What an optimal T2′ certificate looks like

Example 1: FeO₄²⁻ (triplet), in the valence orbitals of 6-31G

FeO₄²⁻, tetrahedral at the metal. Its nuclei are fixed at these points, in Å:
Fe 0 0 0
O2 0.953 0.953 −0.953
O3 −0.953 −0.953 −0.953
O4 0.953 −0.953 0.953
O5 −0.953 0.953 0.953
We keep 34 electrons in 22 localized ROHF/6-31G valence orbitals of the triplet, freeze 26 core electrons and leave out everything beyond the span of the intrinsic atomic orbitals (built on a minimal ANO-RCC basis, with no 4p shell on Fe). Filled in Hartree–Fock: 1 = σ(Fe–O2), 2 = σ(Fe–O3), 3 = σ(Fe–O4), 4 = σ(Fe–O5), 5 = s(O2), 6 = p(O2), 7 = p′(O2), 8 = s(O3), 9 = p(O3), 10 = p′(O3), 11 = s(O4), 12 = p(O4), 13 = p′(O4), 14 = s(O5), 15 = p(O5), 16 = p′(O5). Half filled: 17 = dz²(Fe), 18 = dx²−y²(Fe). Empty: 19 = s(Fe), 20 = σ*(O2–Fe–O3), 21 = σ*(O2–Fe–O4), 22 = σ*(O2–Fe–O5).

H is the Hamiltonian in these orbitals, defined by its integrals rounded to doubles, and E₀ is its lowest triplet energy, in this finite basis and not the continuum. Energies are in millihartree, measured from the Hartree–Fock energy, rounded to −1561.08687 hartree. Hartree–Fock means the solution that our iterations reach, which need not be the lowest. Bounds are proved, rounding errors included, and other numbers are only computed. The bounds are rounded outwards, and the windows between them come from the printed numbers. A solve can stop short of its optimum, usually by under 0.1 millihartree, so two solves of the same program can differ slightly.

A lower bound L comes from a semidefinite program that writes H − L as a sum of squares, plus terms that vanish at this electron number and spin. The P, Q and G conditions supply the squares O†O in which O is a sum of terms a_p a_q (P), of terms a†_p a†_q (Q), or of terms a†_p a_q and a constant (G). The T2′ condition supplies (C + u)†(C + u) + (C + v)(C + v)†, whose three-body parts cancel. Here C is a sum of cubic terms a†_p a_q a_r, and u and v are sums of single annihilators. We take the state with S_z = S, and use the terms of T2′ that change S_z by ½. The dual program minimizes the energy over one- and two-electron density matrices that give the vanishing terms a zero mean and no allowed square a negative one. No real state need have these relaxed density matrices. A square's mean is a quadratic form in its coefficients, so each condition says that this form's matrix has no negative eigenvalue. To write it, we normal-order the terms with respect to Hartree–Fock, and count distinct products of spin-orbital operators as orthonormal.

An upper bound comes from a trial state, for which we try two or more choices of orbitals and starting point, suggested by a rough solve with T2′, and keep the most promising. Apart from the bound, we compute the state's second-order perturbation correction, from a random sample of its terms if there are too many to sum. After the rough solve, each solve starts near the trial state's density matrices or from an earlier solution, so a relaxed value that hardly affects the lower bound can stay too close to the trial state's.

A selected-CI trial state of about 1.3 million determinants in natural orbitals gives E₀ ≤ −412.3, and second-order perturbation theory would lower its energy by 5.5. P, Q and G give E₀ ≥ −484.9, so the window between the bounds is 72.6 wide. Adding T2′ gives E₀ ≥ −429.2, a window of 16.9.

Where the energy is. The pair energy of two occupied orbitals is the mean of the terms of H that move an electron from each into the empty orbitals.
pair (a selection) | in the trial state | relaxed, with P, Q and G | relaxed, with T2′ too
1,4: σ(Fe–O2), σ(Fe–O5) | −3.7 | −3.9 | −3.6
2,2: σ(Fe–O3), σ(Fe–O3) | −25.2 | −27.0 | −24.2
2,11: σ(Fe–O3), s(O4) | −0.4 | −0.3 | −0.4
3,13: σ(Fe–O4), p′(O4) | −7.2 | −8.6 | −7.6
4,10: σ(Fe–O5), p′(O3) | −0.3 | −0.4 | −0.3
4,14: σ(Fe–O5), s(O5) | −2.5 | −2.7 | −2.5
5,5: s(O2), s(O2) | −1.2 | −1.4 | −1.2
11,13: s(O4), p′(O4) | −0.6 | −0.7 | −0.6
12,12: p(O4), p(O4) | −0.5 | −0.8 | −0.6
15,16: p(O5), p′(O5) | −0.7 | −0.9 | −0.8
18,18: dx²−y²(Fe), dx²−y²(Fe) | −0.1 | −1.0 | −0.2

Where the slack is. The certificate isn't unique, since a conserved quantity such as N̂ times an annihilator can be moved between C and u and v. We move all of those out of C, which makes its coefficients traceless. A block's weight is the sum of its squared coefficients, its rank counts its orthogonal squares that weigh over 1 millihartree, and its slack is the mean of its squares in the trial state. The slacks add up to the window, apart from rounding. With T2′, the ranks can depend on how many squares our solver starts with, and need not be what the optimum requires. With P, Q and G alone:
block | rank | weight | slack
same-spin P | 3 | 7.7 | 0.09
opposite-spin P | 5 | 67 | 1.41
same-spin Q | 275 | 17000 | 6.96
opposite-spin Q | 311 | 27000 | 12.96
spin-conserving G | 132 | 12000 | 46.99
spin-flip G | 99 | 2400 | 4.03
With T2′:
block | rank | weight | slack
same-spin P | 0 | under 1 | 0.00
opposite-spin P | 0 | under 1 | 0.00
same-spin Q | 110 | 5600 | 0.36
opposite-spin Q | 129 | 15000 | 1.12
spin-conserving G | 9 | 300 | 0.33
spin-flip G | 9 | 28 | 0.00
T2′ | 48 | 15000 | 14.96

Dressed annihilators. The Hartree–Fock state is annihilated by a_s if s is empty and by a†_s if s is filled. So call a_s the leading term of s, in u if s is empty and in v if it is filled. Let Z be the Gram matrix of the T2′ squares' coefficients, and let W be its block on the leading terms. Column s of Z W⁻¹ defines a square τ_s with the coefficient 1 on the leading term of s and 0 on the other leading terms. Here W is nearly singular, so in forming the τ_s we don't count the leading terms of 17↑ and 18↑. With no repulsion, W could be f − μ on the empty orbitals and μ − f on the filled ones, for the Fock matrix f and a Fermi level μ. The table compares them. It then gives, in thousandths, the trial state's mean of the leading term's square alone (n_s or 1 − n_s, for one spin), its mean of τ_s, and the mean of τ_s at the relaxed density matrices of P, Q and G, where a negative value is a violation. We start the solver with each W_ss near |f_ss − μ|. We stop it once the bound has settled, so a W_ss that hardly affects the bound can still be well off its optimal value.
orbital | f_ss | W_ss | leading term alone | τ_s | τ_s, relaxed
1↑ σ(Fe–O2) | −254 | 241 | 56.3 | 3.76 | −12.7
1↓ σ(Fe–O2) | −229 | 198 | 67.0 | 4.78 | −16.8
2↑ σ(Fe–O3) | −254 | 241 | 56.2 | 3.76 | −12.7
2↓ σ(Fe–O3) | −229 | 199 | 66.9 | 4.81 | −16.9
3↑ σ(Fe–O4) | −254 | 241 | 55.9 | 3.84 | −12.7
3↓ σ(Fe–O4) | −229 | 199 | 66.7 | 4.87 | −16.9
4↑ σ(Fe–O5) | −254 | 241 | 56.0 | 3.81 | −12.7
4↓ σ(Fe–O5) | −229 | 199 | 66.8 | 4.81 | −16.8
5↑ s(O2) | −698 | 652 | 5.9 | 0.52 | −1.6
5↓ s(O2) | −688 | 632 | 5.8 | 0.51 | −1.8
6↑ p(O2) | −100 | 83 | 10.2 | 3.70 | −4.2
6↓ p(O2) | −72 | 65 | 40.0 | 4.22 | −12.4
7↑ p′(O2) | −100 | 83 | 10.3 | 3.68 | −4.2
7↓ p′(O2) | −72 | 65 | 40.0 | 4.23 | −12.4
8↑ s(O3) | −698 | 651 | 5.8 | 0.52 | −1.6
8↓ s(O3) | −688 | 633 | 5.8 | 0.51 | −1.8
9↑ p(O3) | −100 | 83 | 10.4 | 3.68 | −4.2
9↓ p(O3) | −72 | 65 | 39.7 | 4.26 | −12.5
10↑ p′(O3) | −100 | 83 | 10.2 | 3.71 | −4.2
10↓ p′(O3) | −72 | 65 | 39.5 | 4.32 | −12.4
11↑ s(O4) | −698 | 652 | 5.8 | 0.54 | −1.6
11↓ s(O4) | −688 | 634 | 5.8 | 0.52 | −1.8
12↑ p(O4) | −100 | 83 | 10.4 | 3.72 | −4.2
12↓ p(O4) | −72 | 65 | 39.8 | 4.28 | −12.4
13↑ p′(O4) | −100 | 83 | 10.5 | 3.71 | −4.2
13↓ p′(O4) | −72 | 65 | 40.0 | 4.26 | −12.4
14↑ s(O5) | −698 | 652 | 5.8 | 0.53 | −1.6
14↓ s(O5) | −688 | 633 | 5.8 | 0.51 | −1.8
15↑ p(O5) | −100 | 83 | 10.5 | 3.68 | −4.2
15↓ p(O5) | −72 | 65 | 40.3 | 4.22 | −12.4
16↑ p′(O5) | −100 | 83 | 10.4 | 3.72 | −4.2
16↓ p′(O5) | −72 | 65 | 40.1 | 4.24 | −12.4
17↑ dz²(Fe) | −304 | 56 | 11.9 | – | –
17↓ dz²(Fe) | 619 | 60 | 130.9 | 7.73 | −34.6
18↑ dx²−y²(Fe) | −304 | 56 | 11.9 | – | –
18↓ dx²−y²(Fe) | 619 | 60 | 131.0 | 7.70 | −34.6
19↑ s(Fe) | 686 | 208 | 5.4 | 2.29 | 2.5
19↓ s(Fe) | 691 | 217 | 6.3 | 2.00 | −2.3
20↑ σ*(O2–Fe–O3) | 475 | 56 | 116.2 | 13.41 | −44.4
20↓ σ*(O2–Fe–O3) | 508 | 111 | 114.0 | 5.47 | −60.5
21↑ σ*(O2–Fe–O4) | 475 | 56 | 116.3 | 13.39 | −44.4
21↓ σ*(O2–Fe–O4) | 508 | 111 | 113.9 | 5.50 | −60.5
22↑ σ*(O2–Fe–O5) | 475 | 56 | 116.4 | 13.41 | −44.4
22↓ σ*(O2–Fe–O5) | 508 | 111 | 114.1 | 5.47 | −60.5

Off the diagonal, for spin up:
orbitals (a selection) | f_st | W_st
2,8 (occupied) | −260 | 203
12,18 (occupied) | −87 | 40
9,15 (occupied) | −44 | 33
13,16 (occupied) | −41 | 29

Double excitations. If the state has the amplitude t on the excitation i↑ j↓ → a↑ b↓, then to first order τ_a needs the term −t a†_b↓ a_j↓ a_i↑ and τ_i the term t a†_j↓ a_b↓ a_a↑, in order to vanish on it. First-order perturbation theory with the diagonal of f gives t = −(ai|bj)/Δ, where Δ = f_aa + f_bb − f_ii − f_jj. The trial state's counterpart is ⟨a†_a↑ a†_b↓ a_j↓ a_i↑⟩.
i,j → a,b (a selection) | (ai|bj) | Δ | first-order t | trial state | coefficient in τ_a | in τ_i
1,1 → 20,20: σ(Fe–O2), σ(Fe–O2) → σ*(O2–Fe–O3), σ*(O2–Fe–O3) | 69 | 1466 | −0.047 | −0.043 | 0.066 | −0.066
1,1 → 21,21: σ(Fe–O2), σ(Fe–O2) → σ*(O2–Fe–O4), σ*(O2–Fe–O4) | 69 | 1466 | −0.047 | −0.044 | 0.066 | −0.066
1,1 → 21,22: σ(Fe–O2), σ(Fe–O2) → σ*(O2–Fe–O4), σ*(O2–Fe–O5) | 60 | 1466 | −0.041 | −0.040 | 0.051 | −0.058
1,1 → 22,22: σ(Fe–O2), σ(Fe–O2) → σ*(O2–Fe–O5), σ*(O2–Fe–O5) | 69 | 1466 | −0.047 | −0.044 | 0.066 | −0.066
1,6 → 21,18: σ(Fe–O2), p(O2) → σ*(O2–Fe–O4), dx²−y²(Fe) | −33 | 1420 | 0.023 | 0.037 | −0.021 | 0.041
1,6 → 22,18: σ(Fe–O2), p(O2) → σ*(O2–Fe–O5), dx²−y²(Fe) | −32 | 1420 | 0.023 | 0.036 | −0.021 | 0.041
1,7 → 20,17: σ(Fe–O2), p′(O2) → σ*(O2–Fe–O3), dz²(Fe) | 33 | 1420 | −0.023 | −0.037 | 0.021 | −0.042
1,7 → 21,17: σ(Fe–O2), p′(O2) → σ*(O2–Fe–O4), dz²(Fe) | 31 | 1420 | −0.022 | −0.035 | 0.020 | −0.040
1,7 → 22,17: σ(Fe–O2), p′(O2) → σ*(O2–Fe–O5), dz²(Fe) | 32 | 1420 | −0.023 | −0.036 | 0.021 | −0.041
2,2 → 20,20: σ(Fe–O3), σ(Fe–O3) → σ*(O2–Fe–O3), σ*(O2–Fe–O3) | 179 | 1466 | −0.122 | −0.116 | 0.160 | −0.171
3,3 → 21,21: σ(Fe–O4), σ(Fe–O4) → σ*(O2–Fe–O4), σ*(O2–Fe–O4) | 179 | 1466 | −0.122 | −0.115 | 0.159 | −0.171
3,13 → 21,17: σ(Fe–O4), p′(O4) → σ*(O2–Fe–O4), dz²(Fe) | 53 | 1420 | −0.037 | −0.059 | 0.035 | −0.069
4,15 → 22,18: σ(Fe–O5), p(O5) → σ*(O2–Fe–O5), dx²−y²(Fe) | −53 | 1420 | 0.037 | 0.060 | −0.035 | 0.069
4,15 → 22,20: σ(Fe–O5), p(O5) → σ*(O2–Fe–O5), σ*(O2–Fe–O3) | 47 | 1309 | −0.036 | −0.038 | 0.032 | −0.054
4,16 → 22,21: σ(Fe–O5), p′(O5) → σ*(O2–Fe–O5), σ*(O2–Fe–O4) | −47 | 1309 | 0.036 | 0.038 | −0.032 | 0.054
18,2 → 20,18: dx²−y²(Fe), σ(Fe–O3) → σ*(O2–Fe–O3), dx²−y²(Fe) | 12 | 1627 | −0.007 | −0.035 | 0.059 | –

Other terms. These are the largest coefficients of a†_p↓ a_q↓ a_r↑ in some of the τ_s for spin up. Before each we give the integral (sr|pq), to which its product with a†_s contributes.

τ_5, led by s(O2):
p,q,r | (sr|pq) | coefficient
7,7,1: p′(O2), p′(O2), σ(Fe–O2) | 35 | 0.05
6,6,1: p(O2), p(O2), σ(Fe–O2) | 35 | 0.05
5,1,1: s(O2), σ(Fe–O2), σ(Fe–O2) | 62 | −0.04
1,20,1: σ(Fe–O2), σ*(O2–Fe–O3), σ(Fe–O2) | 13 | 0.04
1,22,1: σ(Fe–O2), σ*(O2–Fe–O5), σ(Fe–O2) | 13 | 0.04
1,21,1: σ(Fe–O2), σ*(O2–Fe–O4), σ(Fe–O2) | 13 | 0.04
7,17,1: p′(O2), dz²(Fe), σ(Fe–O2) | 1 | 0.04
6,18,1: p(O2), dx²−y²(Fe), σ(Fe–O2) | −1 | −0.04

τ_15, led by p(O5):
p,q,r | (sr|pq) | coefficient
4,22,15: σ(Fe–O5), σ*(O2–Fe–O5), p(O5) | −151 | 0.24
16,16,15: p′(O5), p′(O5), p(O5) | 621 | −0.18
14,14,15: s(O5), s(O5), p(O5) | 691 | −0.18
15,15,15: p(O5), p(O5), p(O5) | 686 | −0.17
17,17,15: dz²(Fe), dz²(Fe), p(O5) | 326 | 0.17
18,18,15: dx²−y²(Fe), dx²−y²(Fe), p(O5) | 330 | 0.17
15,18,15: p(O5), dx²−y²(Fe), p(O5) | 57 | −0.15
16,17,15: p′(O5), dz²(Fe), p(O5) | −48 | 0.12

τ_22, led by σ*(O2–Fe–O5):
p,q,r | (sr|pq) | coefficient
16,16,4: p′(O5), p′(O5), σ(Fe–O5) | −151 | −0.29
15,15,4: p(O5), p(O5), σ(Fe–O5) | −151 | −0.29
9,9,9: p(O3), p(O3), p(O3) | −67 | −0.27
10,10,9: p′(O3), p′(O3), p(O3) | −58 | −0.26
13,13,13: p′(O4), p′(O4), p′(O4) | 62 | 0.25
16,16,22: p′(O5), p′(O5), σ*(O2–Fe–O5) | 428 | 0.24
15,15,22: p(O5), p(O5), σ*(O2–Fe–O5) | 427 | 0.24
12,12,13: p(O4), p(O4), p′(O4) | 53 | 0.24

How the squares rebuild H. The term a†_s↑ a†_p↓ a_q↓ a_r↑ has the coefficient (sr|pq) in H. The T2′ squares supply it through products of a cubic term with a single operator from u or v, which can carry any of the four indices, and through products of two cubic terms. Up to rounding, the parts in each row add up to the integral.
integral (a selection) | value | single s | single r | single p | single q | two cubic terms | P | Q and G
(1,5|1,5) | 62 | 9 | −1 | 8 | 3 | −15 | 0 | 58
(1,5|20,5) | 31 | −2 | 6 | 3 | 7 | 2 | 0 | 14
(1,20|1,20) | 69 | 14 | 5 | 11 | 8 | 22 | 0 | 9
(3,11|21,11) | −52 | 3 | −11 | −6 | −12 | −2 | 0 | −23
(3,21|3,21) | 179 | 37 | 12 | 30 | 18 | 60 | 0 | 21
(3,21|12,18) | 54 | 12 | 3 | 5 | 5 | 24 | 0 | 5
(3,21|19,21) | −27 | −4 | −3 | −8 | −7 | −4 | 0 | −1
(4,22|15,18) | −53 | −12 | −2 | −5 | −5 | −24 | 0 | −5
(11,12|11,12) | 131 | 13 | 0 | 14 | 0 | −2 | 0 | 106
(17,18|17,18) | 39 | 0 | 0 | 7 | 7 | 11 | 0 | 12
(20,22|20,22) | 23 | 3 | 3 | 4 | 4 | 8 | 0 | 2

Example 2: Ti(CO)₂ (quintet), in the valence orbitals of 6-31G

The definitions and methods carry over from above, with every symbol now referring to this example.

Ti(CO)₂, bent to 120°. Its nuclei are fixed at these points, in Å:
Ti 0 0 0.736
C2 0 1.706 −0.249
O3 0 2.702 −0.824
C4 0 −1.706 −0.249
O5 0 −2.702 −0.824
We keep 24 electrons in 22 localized ROHF/6-31G valence orbitals of the quintet, freeze 26 core electrons and leave out everything beyond the span of the intrinsic atomic orbitals (built on a minimal ANO-RCC basis, with no 4p shell on Ti). Filled in Hartree–Fock: 1 = σ(Ti–C2), 2 = σ(Ti–C4), 3 = σ(C2–O3), 4 = π(C2–O3), 5 = πx(C2–O3), 6 = sp(O3), 7 = σ(C4–O5), 8 = π(C4–O5), 9 = πx(C4–O5), 10 = sp(O5). Half filled: 11 = dxy(Ti), 12 = sd(Ti), 13 = dxz(Ti), 14 = σ(C2–Ti–C4). Empty: 15 = d(Ti), 16 = dyz(Ti), 17 = σ*(Ti–C2–O3), 18 = σ*(Ti–C4–O5), 19 = πx*(C2–O3), 20 = σ*(C2–O3), 21 = πx*(C4–O5), 22 = σ*(C4–O5).

H is the Hamiltonian in these orbitals, defined by its integrals rounded to doubles, and E₀ is its lowest quintet energy, in this finite basis and not the continuum. Energies are in millihartree, measured from the Hartree–Fock energy, rounded to −1073.61779 hartree.

A selected-CI trial state of about 500,000 determinants in localized orbitals gives E₀ ≤ −252.4, and second-order perturbation theory would lower its energy by 3.4. P, Q and G give E₀ ≥ −333.6, so the window between the bounds is 81.2 wide. Adding T2′ gives E₀ ≥ −261.8, a window of 9.4.

Where the energy is.
pair (a selection) | in the trial state | relaxed, with P, Q and G | relaxed, with T2′ too
2,2: σ(Ti–C4), σ(Ti–C4) | −6.0 | −10.1 | −6.2
2,14: σ(Ti–C4), σ(C2–Ti–C4) | −2.3 | −4.0 | −2.5
3,3: σ(C2–O3), σ(C2–O3) | −7.6 | −10.3 | −7.7
4,5: π(C2–O3), πx(C2–O3) | −18.1 | −20.0 | −18.3
7,8: σ(C4–O5), π(C4–O5) | −10.6 | −11.9 | −10.9
7,9: σ(C4–O5), πx(C4–O5) | −13.5 | −14.9 | −13.7
8,8: π(C4–O5), π(C4–O5) | −7.7 | −9.6 | −7.9
9,9: πx(C4–O5), πx(C4–O5) | −12.7 | −14.5 | −12.7
11,12: dxy(Ti), sd(Ti) | −2.6 | −4.4 | −2.7
11,14: dxy(Ti), σ(C2–Ti–C4) | −6.3 | −10.7 | −6.2
13,14: dxz(Ti), σ(C2–Ti–C4) | −3.2 | −6.1 | −3.3

Where the slack is. With P, Q and G alone:
block | rank | weight | slack
same-spin P | 43 | 820 | 3.18
opposite-spin P | 59 | 2100 | 3.68
same-spin Q | 78 | 4100 | 3.15
opposite-spin Q | 93 | 9200 | 10.73
spin-conserving G | 202 | 20000 | 52.93
spin-flip G | 170 | 5100 | 7.40
With T2′:
block | rank | weight | slack
same-spin P | 19 | 170 | 0.01
opposite-spin P | 17 | 510 | 0.05
same-spin Q | 23 | 280 | 0.04
opposite-spin Q | 34 | 3100 | 0.29
spin-conserving G | 25 | 1300 | 0.98
spin-flip G | 25 | 370 | 0.01
T2′ | 50 | 19000 | 7.89

Dressed annihilators. Here W is nearly singular, so in forming the τ_s we don't count the leading terms of 13↑ and 14↑.
orbital | f_ss | W_ss | leading term alone | τ_s | τ_s, relaxed
1↑ σ(Ti–C2) | −708 | 313 | 13.7 | 0.79 | −11.8
1↓ σ(Ti–C2) | −662 | 133 | 15.3 | 1.87 | −24.0
2↑ σ(Ti–C4) | −708 | 313 | 13.7 | 0.79 | −11.8
2↓ σ(Ti–C4) | −662 | 132 | 15.3 | 1.86 | −24.0
3↑ σ(C2–O3) | −1429 | 970 | 7.5 | 0.28 | −1.6
3↓ σ(C2–O3) | −1422 | 794 | 7.1 | 0.34 | −1.8
4↑ π(C2–O3) | −666 | 299 | 18.4 | 0.73 | −3.5
4↓ π(C2–O3) | −630 | 102 | 24.4 | 1.24 | −5.2
5↑ πx(C2–O3) | −655 | 278 | 22.2 | 0.61 | −3.2
5↓ πx(C2–O3) | −633 | 88 | 28.2 | 1.26 | −6.3
6↑ sp(O3) | −892 | 482 | 2.2 | 0.34 | −0.6
6↓ sp(O3) | −877 | 290 | 2.1 | 0.59 | −1.0
7↑ σ(C4–O5) | −1429 | 968 | 7.5 | 0.28 | −1.6
7↓ σ(C4–O5) | −1422 | 793 | 7.1 | 0.34 | −1.8
8↑ π(C4–O5) | −666 | 298 | 18.4 | 0.73 | −3.5
8↓ π(C4–O5) | −630 | 102 | 24.4 | 1.24 | −5.2
9↑ πx(C4–O5) | −655 | 277 | 22.2 | 0.61 | −3.2
9↓ πx(C4–O5) | −633 | 88 | 28.2 | 1.26 | −6.3
10↑ sp(O5) | −892 | 482 | 2.2 | 0.34 | −0.6
10↓ sp(O5) | −877 | 289 | 2.1 | 0.58 | −1.0
11↑ dxy(Ti) | −335 | 23 | 37.9 | 17.74 | −156.0
11↓ dxy(Ti) | 199 | 132 | 8.5 | 1.03 | −4.5
12↑ sd(Ti) | −242 | 29 | 9.7 | 19.56 | −150.3
12↓ sd(Ti) | 107 | 133 | 1.4 | 0.39 | 1.5
13↑ dxz(Ti) | −364 | 5 | 25.5 | – | –
13↓ dxz(Ti) | 269 | 143 | 3.5 | 0.50 | −1.5
14↑ σ(C2–Ti–C4) | −245 | 18 | 31.0 | – | –
14↓ σ(C2–Ti–C4) | 65 | 112 | 17.4 | 1.49 | −6.6
15↑ d(Ti) | 254 | 41 | 10.6 | 5.88 | −41.3
15↓ d(Ti) | 311 | 165 | 2.4 | 0.56 | 0.6
16↑ dyz(Ti) | 272 | 88 | 11.7 | 6.75 | −15.2
16↓ dyz(Ti) | 330 | 258 | 8.0 | 1.17 | −2.9
17↑ σ*(Ti–C2–O3) | 176 | 109 | 39.6 | 10.35 | −91.2
17↓ σ*(Ti–C2–O3) | 282 | 272 | 20.1 | 0.99 | −14.3
18↑ σ*(Ti–C4–O5) | 176 | 109 | 39.6 | 10.35 | −91.2
18↓ σ*(Ti–C4–O5) | 282 | 272 | 20.1 | 0.98 | −14.3
19↑ πx*(C2–O3) | 153 | 65 | 55.0 | 6.06 | −73.9
19↓ πx*(C2–O3) | 233 | 202 | 26.4 | 1.06 | −15.4
20↑ σ*(C2–O3) | 843 | 660 | 10.4 | 0.41 | −6.0
20↓ σ*(C2–O3) | 854 | 769 | 10.1 | 0.28 | −4.8
21↑ πx*(C4–O5) | 153 | 65 | 55.0 | 6.06 | −73.8
21↓ πx*(C4–O5) | 233 | 202 | 26.4 | 1.06 | −15.4
22↑ σ*(C4–O5) | 843 | 659 | 10.4 | 0.41 | −6.0
22↓ σ*(C4–O5) | 854 | 768 | 10.1 | 0.28 | −4.8

Off the diagonal, for spin up:
orbitals (a selection) | f_st | W_st
7,10 (occupied) | −272 | 264
2,7 (occupied) | −113 | 95
12,14 (occupied) | −40 | 0
2,10 (occupied) | 31 | −16
17,18 (empty) | 82 | 54
18,22 (empty) | 60 | 52
16,22 (empty) | 53 | 49
16,17 (empty) | 48 | 35

Double excitations.
i,j → a,b (a selection) | (ai|bj) | Δ | first-order t | trial state | coefficient in τ_a | in τ_i
2,2 → 18,14: σ(Ti–C4), σ(Ti–C4) → σ*(Ti–C4–O5), σ(C2–Ti–C4) | 26 | 1611 | −0.016 | −0.024 | 0.030 | −0.027
2,2 → 18,18: σ(Ti–C4), σ(Ti–C4) → σ*(Ti–C4–O5), σ*(Ti–C4–O5) | 51 | 1828 | −0.028 | −0.039 | 0.056 | −0.044
2,2 → 21,21: σ(Ti–C4), σ(Ti–C4) → πx*(C4–O5), πx*(C4–O5) | 62 | 1756 | −0.035 | −0.046 | 0.060 | −0.054
3,4 → 20,14: σ(C2–O3), π(C2–O3) → σ*(C2–O3), σ(C2–Ti–C4) | −53 | 2967 | 0.018 | 0.019 | −0.016 | 0.026
3,5 → 20,19: σ(C2–O3), πx(C2–O3) → σ*(C2–O3), πx*(C2–O3) | 113 | 3138 | −0.036 | −0.039 | 0.034 | −0.053
4,3 → 17,20: π(C2–O3), σ(C2–O3) → σ*(Ti–C2–O3), σ*(C2–O3) | −96 | 3118 | 0.031 | 0.032 | −0.011 | 0.037
4,4 → 17,17: π(C2–O3), π(C2–O3) → σ*(Ti–C2–O3), σ*(Ti–C2–O3) | 96 | 1754 | −0.055 | −0.065 | 0.027 | −0.073
4,5 → 17,11: π(C2–O3), πx(C2–O3) → σ*(Ti–C2–O3), dxy(Ti) | −28 | 1674 | 0.017 | 0.020 | −0.006 | 0.024
7,7 → 22,22: σ(C4–O5), σ(C4–O5) → σ*(C4–O5), σ*(C4–O5) | 167 | 4548 | −0.037 | −0.044 | 0.038 | −0.054
7,8 → 22,18: σ(C4–O5), π(C4–O5) → σ*(C4–O5), σ*(Ti–C4–O5) | −96 | 3184 | 0.030 | 0.033 | −0.028 | 0.045
8,8 → 18,14: π(C4–O5), π(C4–O5) → σ*(Ti–C4–O5), σ(C2–Ti–C4) | 54 | 1537 | −0.035 | −0.042 | 0.013 | −0.046
8,9 → 18,21: π(C4–O5), πx(C4–O5) → σ*(Ti–C4–O5), πx*(C4–O5) | −91 | 1708 | 0.053 | 0.057 | −0.027 | 0.066
9,7 → 21,22: πx(C4–O5), σ(C4–O5) → πx*(C4–O5), σ*(C4–O5) | 113 | 3084 | −0.037 | −0.036 | 0.020 | −0.045
9,8 → 21,14: πx(C4–O5), π(C4–O5) → πx*(C4–O5), σ(C2–Ti–C4) | −52 | 1503 | 0.035 | 0.035 | −0.022 | 0.046
9,8 → 21,18: πx(C4–O5), π(C4–O5) → πx*(C4–O5), σ*(Ti–C4–O5) | −91 | 1720 | 0.053 | 0.053 | −0.035 | 0.068
9,9 → 21,11: πx(C4–O5), πx(C4–O5) → πx*(C4–O5), dxy(Ti) | −40 | 1640 | 0.024 | 0.032 | −0.010 | 0.041
9,9 → 21,13: πx(C4–O5), πx(C4–O5) → πx*(C4–O5), dxz(Ti) | −25 | 1710 | 0.015 | 0.020 | −0.006 | 0.025
9,9 → 21,21: πx(C4–O5), πx(C4–O5) → πx*(C4–O5), πx*(C4–O5) | 133 | 1674 | −0.079 | −0.092 | 0.048 | −0.109
11,1 → 19,16: dxy(Ti), σ(Ti–C2) → πx*(C2–O3), dyz(Ti) | 19 | 1480 | −0.013 | −0.031 | 0.017 | −0.028
13,1 → 19,16: dxz(Ti), σ(Ti–C2) → πx*(C2–O3), dyz(Ti) | −12 | 1509 | 0.008 | 0.024 | −0.012 | –
14,2 → 18,16: σ(C2–Ti–C4), σ(Ti–C4) → σ*(Ti–C4–O5), dyz(Ti) | −23 | 1413 | 0.016 | 0.026 | −0.014 | –

Other terms.

τ_9, led by πx(C4–O5):
p,q,r | (sr|pq) | coefficient
10,10,21: sp(O5), sp(O5), πx*(C4–O5) | −186 | 0.14
9,9,9: πx(C4–O5), πx(C4–O5), πx(C4–O5) | 621 | −0.12
9,21,9: πx(C4–O5), πx*(C4–O5), πx(C4–O5) | −103 | 0.12
9,21,21: πx(C4–O5), πx*(C4–O5), πx*(C4–O5) | 133 | −0.11
2,2,21: σ(Ti–C4), σ(Ti–C4), πx*(C4–O5) | 106 | −0.09
8,8,9: π(C4–O5), π(C4–O5), πx(C4–O5) | 571 | −0.08
8,8,21: π(C4–O5), π(C4–O5), πx*(C4–O5) | −89 | 0.08
9,9,21: πx(C4–O5), πx(C4–O5), πx*(C4–O5) | −103 | 0.08

τ_19, led by πx*(C2–O3):
p,q,r | (sr|pq) | coefficient
3,3,11: σ(C2–O3), σ(C2–O3), dxy(Ti) | 92 | 0.51
20,20,11: σ*(C2–O3), σ*(C2–O3), dxy(Ti) | 82 | 0.49
5,5,11: πx(C2–O3), πx(C2–O3), dxy(Ti) | 84 | 0.48
4,4,11: π(C2–O3), π(C2–O3), dxy(Ti) | 75 | 0.46
6,6,11: sp(O3), sp(O3), dxy(Ti) | 81 | 0.44
3,3,19: σ(C2–O3), σ(C2–O3), πx*(C2–O3) | 548 | 0.43
19,19,19: πx*(C2–O3), πx*(C2–O3), πx*(C2–O3) | 518 | 0.40
19,19,11: πx*(C2–O3), πx*(C2–O3), dxy(Ti) | 58 | 0.39

How the squares rebuild H.
integral (a selection) | value | single s | single r | single p | single q | two cubic terms | P | Q and G
(3,4|17,20) | −41 | −14 | −2 | −4 | −20 | −2 | 0 | 0
(3,5|3,5) | 82 | 11 | 9 | 10 | 4 | 5 | 0 | 44
(4,6|17,6) | 42 | 0 | 17 | 11 | 12 | 2 | 0 | 0
(4,14|4,17) | 54 | 13 | −1 | 7 | 10 | 12 | 0 | 12
(7,8|7,8) | 82 | 14 | 9 | 11 | 4 | 4 | 0 | 41
(7,9|21,22) | 48 | 15 | 3 | 4 | 23 | 3 | 0 | 0
(7,22|7,22) | 167 | 46 | 24 | 38 | 29 | 2 | 0 | 27
(7,22|8,14) | −53 | −21 | −10 | −3 | −2 | −5 | 0 | −11
(9,10|21,10) | −49 | 0 | −17 | −12 | −14 | −2 | 0 | −4
(9,21|9,21) | 133 | 31 | 4 | 13 | 21 | 35 | 0 | 29
(11,19|11,19) | 51 | 5 | 14 | 1 | 7 | 16 | 7 | 2
(14,18|14,18) | 70 | 8 | 20 | 1 | 9 | 30 | 1 | 2